Borromean windows of AAABC and its parts, in Gaussian wells

Particles move in the three-dimensional continuum at zero total momentum, with H = Σkᵢpᵢ² + gΣxᵢⱼ v(rᵢⱼ), p = −i∇ and v(r) = −exp(−r²). Here k = ħ²/2m is 1/5 for A, 1 for B and 1 for C, and x is 0 for AA, 1 for AB, 0.7 for AC and 1.3 for BC. Like particles are bosons. For AAB, AAC, ABC, AAAB, AAAC, AABC and AAABC, numbered as written, bound the critical g above which H has negative spectrum. Which can be bound while none of their parts is?

Bounds are rounded outwards (lower ones down, upper ones up), which can only narrow a proved window. The table's ratios come from the printed bounds, and are also rounded outwards.

Counting nodes at zero energy shows that p² + gv first binds at g₀ ∈ [2.684, 2.6841]. So a pair binds at g₀(kᵢ + kⱼ)/x, which is in [3.220, 3.221] for AB, [4.601, 4.602] for AC and [4.129, 4.130] for BC.
If the kinetic energy T is at least Σaᵢⱼpᵢⱼ², with each pᵢⱼ conjugate to rᵢⱼ, then H ≥ 0 for g ≤ g₀ min(a/x). The naive shares (kᵢ + kⱼ)/(number of bodies − 1) drop each pair's overall motion, and Hall and Post's (kᵢ + kⱼ)(mᵢ + mⱼ)/Σm do not. Better still, take a simplex with squared edges Dᵢⱼ, put (Dⱼₗ − Dᵢₗ)/2Dᵢⱼ of each spectator's pₗ into pᵢⱼ, match T whenever pᵢ = −pⱼ and the rest vanish, and tune D until a is nearly proportional to x. Shares and their equations are exact rationals, used unrounded, and decimals of a/x are rounded down. In the other direction, a trial state has negative energy above g = ⟨T⟩/⟨−Σxv⟩.

AAB. For AB, the naive a/x = 3/5 gives 1.610, and Hall and Post's 0.6545 gives 1.756. Edges D₁₂ = 24 and D₁₃ = 26 give p₁₂ = (p₁ − p₂)/2 and p₁₃ = (p₁ − p₃)/2 + (1/26)p₂. Matching needs
a₁₂ + 0.4260 a₁₃ ≈ 0.4
(1/4) a₁₂ + 1.2899 a₁₃ ≈ 1.2
so T = 0.004 p₁₂² + 0.9295 (p₁₃² + p₂₃²). Now a/x ≥ 0.9295, and nothing binds up to 2.494. A Gaussian with ⟨r²⟩ ≈ (2.78, 3.00) has ⟨T⟩ ≤ 1.398 and ⟨Σxv⟩ ≤ −0.3849, so its energy is negative from g = 3.633.

AAC. For AC, the naive a/x = 6/7 gives 2.300, and Hall and Post's 0.9350 gives 2.509. Edges D₁₂ = 24 and D₁₃ = 26 give p₁₂ = (p₁ − p₂)/2 and p₁₃ = (p₁ − p₃)/2 + (1/26)p₂. Matching needs
a₁₂ + 0.4260 a₁₃ ≈ 0.4
(1/4) a₁₂ + 1.2899 a₁₃ ≈ 1.2
so T = 0.004 p₁₂² + 0.9295 (p₁₃² + p₂₃²). Now a/x ≥ 1.327, and nothing binds up to 3.561. A Gaussian with ⟨r²⟩ ≈ (2.78, 3.00) has ⟨T⟩ ≤ 1.398 and ⟨Σxv⟩ ≤ −0.2694, so its energy is negative from g = 5.190.

ABC. For AB, AC and BC, the naive a/x = (3/5, 6/7, 10/13) gives 1.610, and Hall and Post's (36/35, 72/49, 0.4395) gives only 1.179. Edges D₁₂ = 25, D₁₃ = 32 and D₂₃ = 40 give p₁₂ = (p₁ − p₂)/2 + (4/25)p₃, p₁₃ = (p₁ − p₃)/2 + (15/64)p₂ and p₂₃ = (p₂ − p₃)/2 + (7/80)p₁. Matching needs
a₁₂ + 0.0706 a₁₃ + 0.1702 a₂₃ ≈ 1.2
0.1156 a₁₂ + a₁₃ + 0.3452 a₂₃ ≈ 1.2
0.4356 a₁₂ + 0.5393 a₁₃ + a₂₃ ≈ 2
so T ≈ 0.9438 p₁₂² + 0.6666 p₁₃² + 1.229 p₂₃². Now a/x ≥ (0.9437, 0.9522, 0.9456), and nothing binds up to 2.532. A Gaussian with ⟨r²⟩ ≈ (2.52, 3.00, 3.70) has ⟨T⟩ ≤ 2.092 and ⟨Σxv⟩ ≤ −0.5638, so its energy is negative from g = 3.711.

AAAB. For AB, the naive a/x = 2/5 gives 1.073, and Hall and Post's 9/20 gives 1.207. Edges D₁₂ = 300 and D₁₄ = 301 give p₁₂ = (p₁ − p₂)/2 and p₁₄ = (p₁ − p₄)/2 + (1/602)(p₂ + p₃). Matching needs
(3/2) a₁₂ + 0.4967 a₁₄ ≈ 0.4
(1/2) a₁₂ + 1.5033 a₁₄ ≈ 1.2
so T ≈ 0.002647 (p₁₂² + p₁₃² + p₂₃²) + 0.7973 (p₁₄² + p₂₄² + p₃₄²). Now a/x ≥ 0.7973, and nothing binds up to 2.139. A Gaussian with ⟨r²⟩ ≈ (3.00, 3.00) has ⟨T⟩ ≤ 1.801 and ⟨Σxv⟩ ≤ −0.5773, so its energy is negative from g = 3.120.

AAAC. For AC, the naive a/x = 4/7 gives 1.533, and Hall and Post's 9/14 gives 1.725. Edges D₁₂ = 175 and D₁₄ = 176 give p₁₂ = (p₁ − p₂)/2 and p₁₄ = (p₁ − p₄)/2 + (1/352)(p₂ + p₃). Matching needs
(3/2) a₁₂ + 0.4943 a₁₄ ≈ 0.4
(1/2) a₁₂ + 1.5057 a₁₄ ≈ 1.2
so T ≈ 0.004513 (p₁₂² + p₁₃² + p₂₃²) + 0.7955 (p₁₄² + p₂₄² + p₃₄²). Now a/x ≥ 1.136, and nothing binds up to 3.049. A Gaussian with ⟨r²⟩ ≈ (3.00, 3.00) has ⟨T⟩ ≤ 1.800 and ⟨Σxv⟩ ≤ −0.4041, so its energy is negative from g = 4.455.

AABC. For AB, AC and BC, the naive a/x = (2/5, 4/7, 20/39) gives 1.073, and Hall and Post's (3/5, 6/7, 10/39) gives only 0.688. Edges D₁₂ = 37, D₁₃ = 43, D₁₄ = 54 and D₃₄ = 63 give p₁₂ = (p₁ − p₂)/2, p₁₃ = (p₁ − p₃)/2 + (3/43)p₂ + (9/86)p₄, p₁₄ = (p₁ − p₄)/2 + (17/108)p₂ + (5/27)p₃ and p₃₄ = (p₃ − p₄)/2 + (11/126)(p₁ + p₂). Matching needs
a₁₂ + 0.3702 a₁₃ + 0.2347 a₁₄ ≈ 0.4
(1/4) a₁₂ + 1.3246 a₁₃ + 0.0999 a₁₄ + 0.1703 a₃₄ ≈ 1.2
(1/4) a₁₂ + 0.1575 a₁₃ + 1.4322 a₁₄ + 0.3449 a₃₄ ≈ 1.2
0.7312 a₁₃ + 0.9390 a₁₄ + a₃₄ ≈ 2
so T ≈ 0.002639 p₁₂² + 0.7417 (p₁₃² + p₂₃²) + 0.5231 (p₁₄² + p₂₄²) + 0.9665 p₃₄². Now a/x ≥ (0.7416, 0.7472, 0.7434), and nothing binds up to 1.990. A Gaussian with ⟨r²⟩ ≈ (2.28, 2.66, 3.17, 3.68) has ⟨T⟩ ≤ 2.595 and ⟨Σxv⟩ ≤ −0.8912, so its energy is negative from g = 2.912.

AAABC. For AB, AC and BC, the naive a/x = (3/10, 3/7, 5/13) gives 0.805, and Hall and Post's (0.4235, 0.6050, 0.1809) gives only 0.485. Edges D₁₂ = 63, D₁₄ = 68, D₁₅ = 84 and D₄₅ = 93 give p₁₂ = (p₁ − p₂)/2, p₁₄ = (p₁ − p₄)/2 + (5/136)(p₂ + p₃) + (9/136)p₅, p₁₅ = (p₁ − p₅)/2 + (1/8)(p₂ + p₃) + (25/168)p₄ and p₄₅ = (p₄ − p₅)/2 + (8/93)(p₁ + p₂ + p₃). Matching needs
(3/2) a₁₂ + 0.4292 a₁₄ + (9/32) a₁₅ ≈ 0.4
(1/2) a₁₂ + 1.5762 a₁₄ + 0.1245 a₁₅ + 0.1714 a₄₅ ≈ 1.2
(1/2) a₁₂ + 0.1899 a₁₄ + (57/32) a₁₅ + 0.3434 a₄₅ ≈ 1.2
0.9617 a₁₄ + 1.2629 a₁₅ + a₄₅ ≈ 2
so T ≈ 0.0008948 (p₁₂² + p₁₃² + p₂₃²) + 0.6361 (p₁₄² + p₂₄² + p₃₄²) + 0.4467 (p₁₅² + p₂₅² + p₃₅²) + 0.8241 p₄₅². Now a/x ≥ (0.6361, 0.6381, 0.6339), and nothing binds up to 1.701. A Gaussian with ⟨r²⟩ ≈ (2.51, 2.73, 3.22, 3.56) has ⟨T⟩ ≤ 3.035 and ⟨Σxv⟩ ≤ −1.219, so its energy is negative from g = 2.490.

Sums of correlated Gaussians (their number and time in brackets) give upper bounds. The last column is the critical g relative to the g at which one of the cluster's pairs first binds, so it is at most 1.
cluster | critical g ≥ | ≤, small basis | ≤, large basis | ratio
AAB | 2.494 | 2.905 (8, 0.2 s) | 2.898 (32, 1.4 s) | [0.774, 0.900]
AAC | 3.561 | 4.150 (8, 0.2 s) | 4.140 (32, 1.5 s) | [0.773, 0.900]
ABC | 2.532 | 3.050 (8, 0.2 s) | 3.017 (32, 1.0 s) | [0.786, 0.937]
AAAB | 2.139 | 2.624 (6, 0.3 s) | 2.616 (28, 4.6 s) | [0.664, 0.813]
AAAC | 3.049 | 3.749 (6, 0.3 s) | 3.737 (28, 4.5 s) | [0.662, 0.813]
AABC | 1.990 | 2.516 (10, 0.3 s) | 2.503 (48, 5.7 s) | [0.617, 0.778]
AAABC | 1.701 | 2.215 (6, 0.4 s) | 2.196 (28, 9.6 s) | [0.528, 0.682]
AAB is bound with no bound part for 2.898 < g ≤ 3.220. AAC is bound with no bound part for 4.140 < g ≤ 4.601. ABC is bound with no bound part for 3.017 < g ≤ 3.220. AAAB has negative spectrum before any pair does, but AAB is only excluded up to 2.494, so which of them binds first is undecided. AAAC has negative spectrum before any pair does, but AAC is only excluded up to 3.561, so which of them binds first is undecided. AABC has negative spectrum before any pair does, but AAB is only excluded up to 2.494, so which of them binds first is undecided. AAABC has negative spectrum before any pair does, but AABC is only excluded up to 1.990, so which of them binds first is undecided.